Lower bounds from spin-reflection positivity for a hexagonal antiprism in the attractive Hubbard model

The 12 sites have one orbital each, and the 24 bonds are 1–2–…–12, 1–3, 1–11, 1–12, 2–4, 2–12, 3–5, 4–6, 5–7, 6–8, 7–9, 8–10, 9–11 and 10–12. The Hamiltonian is H = −t Σ hᵢⱼ + U Σ nᵢ↑nᵢ↓, where hᵢⱼ = Σσ (c†ᵢσ cⱼσ + h.c.) hops along a bond. Here t = −1 and U = −3, so energies are in units of |t|.

E(N) is the lowest energy of this finite lattice model with N electrons. We certify E(4) and its even neighbours.

Bounds are rounded outwards (lower ones down, upper ones up), unless marked ≈. Differences and percentages come from the printed numbers, and errors marked < are rounded up.

Every multiplet of 4 electrons has a state with two of each spin. Its amplitudes form a 66×66 matrix W, indexed by the up and down occupations a and b. H acts as L(W) = TW + WT + D∘W, where T is the one-body operator for two spinless fermions, ∘ multiplies entries and D(a, b) = −3a·b. So D is minus a Gram matrix.

Replacing a Hermitian W by |W| can't raise that term and changes no other, so some lowest state has W₀ ⪰ 0 (Lieb). If W ≻ 0 and L(W) ⪰ eW, then E(4) tr(W₀W) = tr(W₀L(W)) ≥ e tr(W₀W). This matrix form of Barta's bound needs only 66×66 factorizations for 4,356 amplitudes. The one-electron levels are −2 (four times), −0.732 (twice), 0 (three times), 2.732 (twice) and 4. W = 1 has L(W) = 2T − 6, so the lowest two give e ≈ 2×(−4.000) − 6 = −14.000. The best determinant found gives −9.90834 and a converged Lanczos vector −10.89988. Errors below are measured from the latter, as shares of the correlation energy between the two, 0.99154.

The matrix exp(−βT) is a number-projected BCS state, and multiplying its entries by exp(−gD), a Gutzwiller factor, keeps it positive. With tr W² = 1 and δ = 10⁻⁷ added to the diagonal, the largest e and the Rayleigh quotient bracket E(4) (a dash is below −100):

β | g = 0 | g = 0.05 | g = 0.1 | g = 0.2 | g = 0.3
0.3 | [−11.84, −10.24] | [−12.1, −10.01] | [−12.3, −9.7] | [−12.6, −9.0] | [−12.9, −8.4]
0.5 | [−36, −10.66] | [−11.42, −10.62] | [−11.64, −10.46] | [−12.1, −9.90] | [−12.5, −9.2]
0.7 | [–, −10.71] | [−19.0, −10.810] | [−11.27, −10.76] | [−11.69, −10.33] | [−12.1, −9.6]
1.5 | [–, −10.36] | [−32, −10.64] | [−16.3, −10.806] | [−11.72, −10.74] | [−11.49, −10.26]
3 | [–, −10.05] | [−41, −10.37] | [−23, −10.59] | [−15.8, −10.69] | [−14.1, −10.36]
10 | [–, −10.00] | [−50, −10.32] | [−30, −10.55] | [−18.7, −10.67] | [−15.2, −10.36]

The best lower bound here, at β = 0.7 and g = 0.1, errs by 37%, and the best upper bound, at β = 0.7 and g = 0.05, by 9.1%. The latter state's own lower bound is worse than that of W = 1. Lanczos vectors grown from W = 1 needn't be positive, so δ is tuned for their lower bounds.

steps | least eigenvalue of W | δ | E(4) ≥ | error | E(4) ≤ | error
4 | −0.006 | 0.03 | −11.44 | 54% | −10.668 | 23%
8 | 0.005 | 0.01 | −11.03 | 13% | −10.8984 | 0.15%
12 | 0.005 | 0.001 | −10.923 | 2.3% | −10.89980 | 0.0081%
16 | 0.005 | 0.001 | −10.914 | 1.4% | −10.89987 | 0.0010%
24 | 0.005 | 10⁻⁵ | −10.90020 | 0.032% | −10.89988 | <0.002%

After 48 Lanczos steps, W's eigenvalues begin 0.366, 0.366, 0.363, 0.359 and 0.359. With δ = 10⁻⁷ it proves −10.89989 ≤ E(4) ≤ −10.89988, in 0.02 s. Other sectors go the same way.

N | size of W | free electrons | E(N) ≥ | E(N) ≤ | E(N) − E(N − 2)
2 | 12 | −4.000 | −5.4825 | −5.4824 | –
4 | 66 | −8.000 | −10.8999 | −10.8998 | [−5.4175, −5.4173]
6 | 220 | −12.000 | −16.2349 | −16.2347 | [−5.3351, −5.3348]
8 | 495 | −16.000 | −21.4612 | −21.4611 | [−5.2265, −5.2262]

So at N = 4 the next pair costs 0.0822 to 0.0827 more than the last, against 0.000 for free electrons.